H beside a point charge of −0.25 at a separation of 3, lowest π state: a lower bound from the local energy, built term by term

An electron moves around two fixed point charges on the z axis: A, of charge 1, at z = −1.5, and B, of charge −0.25, at z = 1.5. Its distances are a from A and b from B. E is the lowest level with angular momentum 1 about the z axis. In atomic units, without the constant Coulomb energy between A and B,
  H = −∇²/2 + V, with V = 1/(4b) − 1/a.
A large variational calculation gives E ≈ −0.0785370 (computed), and the continuum for this symmetry starts at 0. The task is to prove a lower bound without a basis set.

The configurations are |a − b| ≤ 3 ≤ a + b. Let c = (a² + b² − 9)/(2ab), the cosine of the angle between the directions to A and B. The lowest state is unique and has no nodes beyond those that its symmetry forces, so it is χ times a function of a and b, where χ = x + iy. As ∇²χ = 0, ∇²(χf) = χΔf, where Δf = ∇²f + 2∇χ·∇f/χ. Then
  |∇a|² = 1, |∇b|² = 1, ∇a·∇b = c, Δa = 4/a, Δb = 4/b.

The local energy of φ = χ exp(−S) is
  W = Hφ/φ = V + ΔS/2 − |∇S|²/2.
For any state ψ of this form, integration by parts gives ⟨ψ|H − W|ψ⟩ = ∫|∇ψ − ψ∇φ/φ|²/2 ≥ 0, so E ≥ inf W (Barta's inequality). Here S must be finite inside the region. It may have cusps, but no kink across a surface, which would add a delta function to W. W is concave in the coefficients of S, so optimizing them is a convex problem with one constraint for each configuration, and only a few constraints are active. Adding a multiple of f to S changes W at the rate Δf/2 − ∇S·∇f. It can raise the best bound by at most its coefficient times the sum of these rates, weighted by the active constraints' Lagrange multipliers. Limits are for ε → 0⁺. Where W diverges, the constraint is that its leading coefficient is not negative, and the rates are those of that coefficient. The rates use the printed coefficients. Multipliers and optimized values are only computed. The multipliers add up to 1, apart from those where W diverges, and negligible ones are left out. “Proved” means that W ≥ the bound, with its denominators cleared, was verified rigorously for all configurations by Bernstein subdivision. Proved bounds are rounded down, and the gaps and their percentages come from the bounds and E as printed.

Start with S = αa + βb, for which
  W = (2α − 1)/a + (8β + 1)/(4b) − α²/2 − β²/2 − αβc.
With β = −0.07 and α = 0.51, E ≥ −0.0968 is proved, which leaves a gap of 0.018 to the computed E.
At the optimum, the active constraints are:
  (1) a = 1/ε + 3, b = 1/ε (far away, on the axis, on the side of B): W → −α²/2 − αβ − β²/2, multiplier 0.78
  (2) a = 0.95, b = 2.05 (between A and B, on the side of A): W = −α²/2 + αβ − β²/2 + 40α/19 + 40β/41 − 725/779, multiplier 0.22
Constraint (2) lies on a = 1.5 + 0.5ℓ, b = 1.5 − 0.5ℓ for some ℓ, where
  W = −(α − β)²/2 + 2(2α − 1)/(3 + ℓ) + (8β + 1)/(2(3 − ℓ)).

Each new term comes from a scan of simple ones, with constants sized from the variational wave function. Every candidate in turn is added, with all the coefficients roughly optimized, and one is picked by how much of the gap it closes, with a penalty for a long Δf. The other candidates shown are sampled afterwards, favouring those that gain, but leaving out any that beat it or nearly tie. Pairs of the candidates shown are tried too, though some may be skipped. A pair is kept only if it looks clearly better than those tried that include the term picked and have no tiny coefficient. The search also tries dropping a term that it added earlier, or changing any constant in it. These tries are reported only when they are adopted.

Round 1. About 50 candidates are tried for a term γf, including these:
  f = ab/(10 + a + b), Δf = 4a/(b(10 + a + b)) + 4b/(a(10 + a + b)) + 2c/(10 + a + b) − 2a(3 + c)/(10 + a + b)² − 2b(3 + c)/(10 + a + b)² + 4ab(1 + c)/(10 + a + b)³.
  f = (a − b)⁶, Δf = 24(a − b)⁵/a − 24(a − b)⁵/b + 60(1 − c)(a − b)⁴.
  f = a/(a + b), Δf = 4/(a(a + b)) − 2(3 + c)/(a + b)² − 4a/(b(a + b)²) + 4a(1 + c)/(a + b)³.
  f = 1/(a² + b²), Δf = −4(18 + a² + b²)/(a² + b²)³.
  f = (a − b)²/(5 + (a − b)²), Δf = 10(45 − 52a² + 104ab − 52b² − a⁴ + 4a³b − 6a²b² + 4ab³ − b⁴)/(ab(5 + a² − 2ab + b²)³).
  f = ln(20 + ab), Δf = 4a/(b(20 + ab)) + 4b/(a(20 + ab)) + 2c/(20 + ab) − a²/(20 + ab)² − b²/(20 + ab)² − 2abc/(20 + ab)².
  f = 1/(a + b), Δf = −4/(a(a + b)²) − 4/(b(a + b)²) + 4(1 + c)/(a + b)³.
With all the coefficients optimized again:
  f | rates at (1), (2) | weighted sum | best γ | bound
  ab/(10 + a + b) | −0.22, 0.24 | −0.12 | −0.15 | −0.0795
  (a − b)⁶ | 0, 88 | 19 | no gain (meaning under about 1% of what is left to gain)
  a/(a + b) | 0, 0.18 | 0.040 | 0.18 | −0.0898
  1/(a² + b²) | 0, −0.40 | −0.088 | −0.77 | −0.0840
  (a − b)²/(5 + (a − b)²) | 0, 0.12 | 0.026 | 0.022 | −0.0957
  ln(20 + ab) | 0, 0.16 | 0.035 | 0.17 | −0.0910
  1/(a + b) | 0, −0.34 | −0.075 | −0.73 | −0.0825
Keep ab/(10 + a + b), so that S = αa + βb + γab/(10 + a + b).
With γ = −0.15, β = −0.061 and α = 0.5347, E ≥ −0.07957 is proved, which leaves a gap of 0.0010.
At the optimum, the active constraints are:
  (1) a = 4.6, b = 5.3 (on the side of A): multiplier 0.876
  (2) a = 1/ε + 3, b = 1/ε (far away, on the axis, on the side of B): W → −α²/2 − αβ − αγ/2 − β²/2 − βγ/2 − γ²/8, multiplier 0.12
  (3) a = 0.9, b = 2.1 (between A and B, on the side of A): multiplier 0.004
  (4) a = ε, b = 3 + ε (at A): εW → 2α + 6γ/13 − 1, multiplier 0.02

Round 2. About 45 candidates are tried for a term δf, including these:
  f = a²/(2 + a), Δf = 10/(2 + a) − 8a/(2 + a)² + 2a²/(2 + a)³.
  f = ln(4 − a + b), Δf = −4/(a(4 − a + b)) + 4/(b(4 − a + b)) + 2(c − 1)/(4 − a + b)².
  f = ln(200 + b²), Δf = 10/(200 + b²) − 4b²/(200 + b²)².
  f = a/(a + b).
With all the coefficients optimized again:
  f | rates at (1), (2), (3), (4) | weighted sum | best δ | bound
  a²/(2 + a) | 0.016, −0.40, 1.0, 0 | −0.030 | −0.0034 | −0.07949
  ln(4 − a + b) | 0.0018, 0, −0.094, −0.29 | −0.0046 | −0.034 | −0.07942
  ln(200 + b²) | 0.0055, 0, 0.036, 0 | 0.0050 | 0.27 | −0.07921
  a/(a + b) | −0.0034, 0, 0.23, 0.67 | 0.011 | 0.012 | −0.07946
Keep ln(200 + b²), so that S = αa + βb + γab/(10 + a + b) + δ ln(200 + b²).
With δ = 0.3, γ = −0.222, β = −0.06445 and α = 0.5513, E ≥ −0.07924 is proved, which leaves a gap of 0.00070.
At the optimum, the active constraints are:
  (1) a = 4.2, b = 4.5 (on the side of A): multiplier 0.59
  (2) a = 10.5, b = 11.3 (on the side of A): multiplier 0.41
  (3) a = ε, b = 3 + ε (at A): εW → 2α + 6γ/13 − 1, multiplier 0.034

Round 3. About 40 candidates are tried for a term ηf, including these:
  f = (a − b)⁶.
  f = ln(a² + b²), Δf = 12(3 + a² + b²)/(a² + b²)².
  f = ln(3.5 + a − b), Δf = 4/(a(3.5 + a − b)) − 4/(b(3.5 + a − b)) + 2(c − 1)/(3.5 + a − b)².
  f = ln(200 + ab), Δf = 4a/(b(200 + ab)) + 4b/(a(200 + ab)) + 2c/(200 + ab) − a²/(200 + ab)² − b²/(200 + ab)² − 2abc/(200 + ab)².
  f = (a − b)⁵, Δf = 20(a − b)⁴/a − 20(a − b)⁴/b + 40(1 − c)(a − b)³.
With all the coefficients optimized again:
  f | rates at (1), (2), (3) | weighted sum | best η | bound
  (a − b)⁶ | 0.059, 0.45, −2900 | −98 | −0.0000032 | −0.07897
  ln(a² + b²) | 0.0019, −0.048, 0 | −0.019 | −0.0067 | −0.07915
  ln(3.5 + a − b) | −0.057, −0.0075, 4 | 0.099 | 0.0032 | −0.07901
  ln(200 + ab) | 0.0063, −0.014, 0.03 | −0.0010 | −0.088 | −0.07916
  (a − b)⁵ | −0.13, −0.38, 810 | 27 | 0.0000099 | −0.07899
Keep (a − b)⁶, so that S = αa + βb + γab/(10 + a + b) + δ ln(200 + b²) + η(a − b)⁶.
With η = −0.000003, δ = 0.35, γ = −0.227, β = −0.0638 and α = 0.5484, E ≥ −0.07899 is proved, which leaves a gap of 0.00045.

So far, S = 0.5484a − 0.0638b − 0.227ab/(10 + a + b) + 0.35 ln(200 + b²) − 0.000003(a − b)⁶
gives E ≥ −0.07899. The gap is 2.5% of the first one, and 0.58% of the binding energy. Optimized, all the terms give −0.07897, and leaving out one that was added earlier would give:
  without ab/(10 + a + b): −0.0948
  without ln(200 + b²): −0.07953

The search went further. Those steps are left out, as each gained little or was not proved, but they did lead to a better bound. The best one proved is E ≥ −0.07889, which leaves a gap of 0.00035, and comes from
  S = 0.5578a − 0.0788b − 0.181ab/(10 + a + b) + 0.2 ln(200 + b²) − 0.000004(a − b)⁶ − 0.1 ln(8 + a − b) − 0.005a²/(2 + a).